Ising triangular-lattice fragment of six spins with a mode that reaches three spins

With Pauli matrices X, Y, Z, and no cut-off on the quanta, whose energy is the unit,
H = h + a†a + gV(a + a†), g = 0.4,
h = X₁ + X₂ + X₃ + X₄ + X₅ + X₆ + 0.5(Z₁Z₂ + Z₂Z₃ + Z₂Z₄ + Z₂Z₅ + Z₃Z₄ + Z₄Z₅ + Z₄Z₆),
V = Z₁ + Z₃ + Z₅.
Enclose the lowest energy E.

Bounds are rounded outwards (lower ones down, upper ones up). Gaps come from the printed numbers.

h has the lowest level −6.3742. With |A|² = A†A, dropping |a + gV|² leaves h − 0.16V² ≥ −7.062, where
V² = 3 + 2(Z₁Z₃ + Z₁Z₅ + Z₃Z₅).
The bound ignores the commutators
C = [h, V] = −2i(Y₁ + Y₃ + Y₅),
D = [V, C] = −4(X₁ + X₃ + X₅),
C†C = 12 + 8(Y₁Y₃ + Y₁Y₅ + Y₃Y₅).

Eigenstates have ⟨[H, Va]⟩ = ⟨(C − V)a − gV²⟩ = 0. Adding cg times this and its adjoint turns the square into |a + g(1 − c)V − gcC|², and leaves h − g²[(1 + c²)V² − c(1 − c)D + c²C†C]. Its lowest level, a lower bound on E for any c, is at least −6.935 at c = 0.1, −6.900 at 0.15, −6.885 at 0.2, −6.889 at 0.25 and −6.912 at 0.3 (near the best of eleven values tried, 20 ms in all). For c = 0.2 the operator is
h − 0.1664V² + 0.0256D − 0.0064C†C = −0.576 + 0.8976(X₁ + X₃ + X₅) + X₂ + X₄ + X₆ + 0.5(Z₁Z₂ + Z₂Z₃ + Z₂Z₄ + Z₂Z₅ + Z₃Z₄ + Z₄Z₅ + Z₄Z₆) − 0.0512(Y₁Y₃ + Y₁Y₅ + Y₃Y₅) − 0.3328(Z₁Z₃ + Z₁Z₅ + Z₃Z₅).

The adiabatic bound works with the coordinate q = (a + a†)/2 instead. The zero-point energy of an oscillator of frequency κ gives a†a ≥ (1 − κ²)q² − (1 − κ)/2, and what is left can be minimized at each q. The lowest level of h + 0.8qV is concave in q, so it lies above its chords, and its slope is at most 2.4 in size. At q = 0, ±0.2, …, ±1.4 it is at least −6.375, −6.438, −6.613, −6.868, −7.177, −7.524, −7.896, −8.288. With κ = 0.3 the worst piece is −5.789 − 1.735q + 0.91q² − 0.35, at q ≈ 0.953, so E ≥ −6.966. A finer and wider grid gives −6.963 at κ = 0.25, and a coherent state at q = 0.85 gives E ≤ −6.537.

Ritz gives −6.601 with 1 quantum, −6.681 with 2, −6.7247 with 4 and −6.7286056 with 8. From below, E ≥ x if every 64×64 pivot Fₙ = h + n − x − (n + 1)g²VFₙ₊₁⁻¹V is positive, where a completed square shows Fₙ ≥ n/2 for large n. With that and Ritz at 19 quanta, E is in [−6.7286097, −6.7286096] (0.1 s). Relative to the shift from h's level (≈ 0.354) the gaps are 94% (square), 44% (commutator) and 66% (adiabatic).

uncertified means | h | V² | D | C†C
lowest level at c = 0 | −6.25 | 5.08 | 10.37 | 8.02
at c = 0.2 | −6.20 | 5.36 | 10.01 | 7.89
Ritz state, with ⟨a†a⟩ ≈ 0.41 | −6.04 | 5.22 | 9.46 | 11.19

As g varies, with the lower bounds on the left:
g | square | commutator (c) | adiabatic (κ) | E | coherent state
0.1 | −6.411 | −6.398 (0.2) | −6.401 (0.95) | [−6.389, −6.388] | −6.374
0.2 | −6.524 | −6.474 (0.2) | −6.485 (0.8) | [−6.438, −6.437] | −6.374
0.3 | −6.731 | −6.622 (0.2) | −6.648 (0.55) | [−6.535, −6.534] | −6.374
0.4 | −7.062 | −6.885 (0.2) | −6.963 (0.25) | [−6.729, −6.728] | −6.537
0.6 | −8.270 | −8.056 (0.15) | −8.335 (0.1) | [−7.891, −7.890] | −7.854
0.8 | −10.400 | −10.258 (0.1) | −10.646 (0.05) | [−10.169, −10.168] | −10.155